Hydrogen in a spherical cavity: local-energy bounds

In atomic units, H = −½∇² − 1/r acts in the 3D continuum region r < 6, with ψ = 0 at r = 6. Bound E, the lowest level with ℓ = 2, from both sides. Levels are counted within that sector.

Bounds, including intermediate ones, are rounded outwards (lower ones down, upper ones up). Gaps and shortfalls come from the printed numbers.

Removing the wall at r = 6 lowers every level, to the Coulomb level n = 2 + 1 = 3, so E ≥ −1²/(2·3²) ≥ −0.05556. A share 0.35 of the kinetic energy holds −1/r above its level n = 3, −(1/18)/0.35. The other 0.65 sees the empty cavity, whose lowest level exceeds 0.4613, so E ≥ 0.65·0.4613 − (1/18)/0.35 ≥ 0.1411. The tangent 1/r ≤ (51/32)/r² + 8/51 turns the empty cavity's Bessel order 5/2 into 7/4. That function's first positive zero exceeds 4.816, so E ≥ 4.816²/72 − 8/51 ≥ 0.1652.

Put r = 6x and write the radial function as r² f(x). On 0 < x < 1,
  Hf = [−x f″ − 6f′ − 12f]/(72x).
The boundary condition is f(1) = 0. If f > 0 inside, E lies between the extremes of the local energy e = Hf/f (Barta). For e to stay finite, f needs f′(0) = −2f(0) (the cusp) and f″(1) = −6f′(1).

For f = a₀ + a₁x + a₂x² + a₃x³ that means 2a₀ + a₁ = 0, a₀ + a₁ + a₂ + a₃ = 0 and 3a₁ + 7a₂ + 12a₃ = 0, so f = 5 − 10x + 6x² − x³ = (1 − x)(5 − 5x + x²). Then e = (3 − x)/(30 − 30x + 6x²), which is least at x = 0 and greatest at x = 1, so 0.1 ≤ E ≤ 1/3.

Degree 4 allows:
  f = (1 − x)(6 − 6x + x³) = 6 − 12x + 6x² + x³ − x⁴,
  f′ = −12 + 12x + 3x² − 4x³,
  f″ = 12 + 6x − 12x²,
  72x·Hf = 60x − 96x² + 24x³ + 12x⁴,
  e = (5 − 3x − x²)/(36 − 36x + 6x³).
Expand both polynomials in x^j(1 − x)^(3 − j):
j | numerator | denominator | ratio
0 | 5 | 36 | 0.1389
1 | 12 | 72 | 0.1667
2 | 8 | 36 | 0.2222
3 | 1 | 6 | 0.1667
The denominators are positive, so f has no other zero and e is a weighted mean of the ratios. Rows 0 and 2, rounded outwards, prove 0.1388 ≤ E ≤ 0.2223. Subdivision sharpens that to 0.1388 ≤ E ≤ 0.1909, with e least at x = 0.

Degree 7 does better:
  f = (1 − x)(122 − 122x − 26x² + 59x³ − 7x⁴ − 10x⁵ + 3x⁶) = 122 − 244x + 96x² + 85x³ − 66x⁴ − 3x⁵ + 13x⁶ − 3x⁷,
  f′ = −244 + 192x + 255x² − 264x³ − 15x⁴ + 78x⁵ − 21x⁶,
  f″ = 192 + 510x − 792x² − 60x³ + 390x⁴ − 126x⁵,
  72x·Hf = 1584x − 3192x² + 1356x³ + 942x⁴ − 822x⁵ + 96x⁶ + 36x⁷,
  e = (264 − 268x − 42x² + 115x³ − 22x⁴ − 6x⁵)/(1464 − 1464x − 312x² + 708x³ − 84x⁴ − 120x⁵ + 36x⁶).
Expand both polynomials in x^j(1 − x)^(6 − j):
j | numerator | denominator | ratio
0 | 264 | 1464 | 0.18033
1 | 1316 | 7320 | 0.17978
2 | 2578 | 14328 | 0.17993
3 | 2547 | 14100 | 0.18064
4 | 1351 | 7488 | 0.18042
5 | 371 | 2052 | 0.18080
6 | 41 | 228 | 0.17982
Rows 1 and 5 prove 0.17978 ≤ E ≤ 0.18080. Subdivision sharpens that to 0.17982 ≤ E ≤ 0.18048, with e least at x = 1.

The next level in the sector is Δ ≈ 0.622 higher. Polynomials fitted to flatten e about a numerical solution's energy, checked exactly, give:
degree | lower | upper | gap/Δ | seconds
5 | 0.1794 | 0.1815 | 0.0034 | 0.02
7 | 0.180319 | 0.180363 | 7.1e-5 | 0.01
9 | 0.18034071 | 0.18034133 | 1.0e-6 | 0.01

At E ≈ 0.18034 the eigenfunction's series begins 1 − 2x + 0.787x² + 0.689x³ − 0.513x⁴ − 0.0556x⁵, and f/122 begins 1 − 2x + 0.787x² + 0.697x³ − 0.541x⁴ − 0.0246x⁵. The printed f of degree 7 has ⟨r⟩ ≈ 3.686, against 3.685 for the eigenfunction (both uncertified). Its bounds are 0.0011 Δ apart, while its mean energy is only 3.4e-8 Δ above E (from unrounded values). The comparison bounds fall short of the best upper bound by 0.38 Δ (free atom), 0.063 Δ (shared kinetic energy) and 0.024 Δ (inverse-square tangent).

Local-energy bounds on the same level as the outer wall moves:
outer wall's r | lower | upper
4.2 | 0.54425 | 0.54426
5.4 | 0.25844 | 0.25845
6 | 0.18034 | 0.18035
7.8 | 0.05435 | 0.05436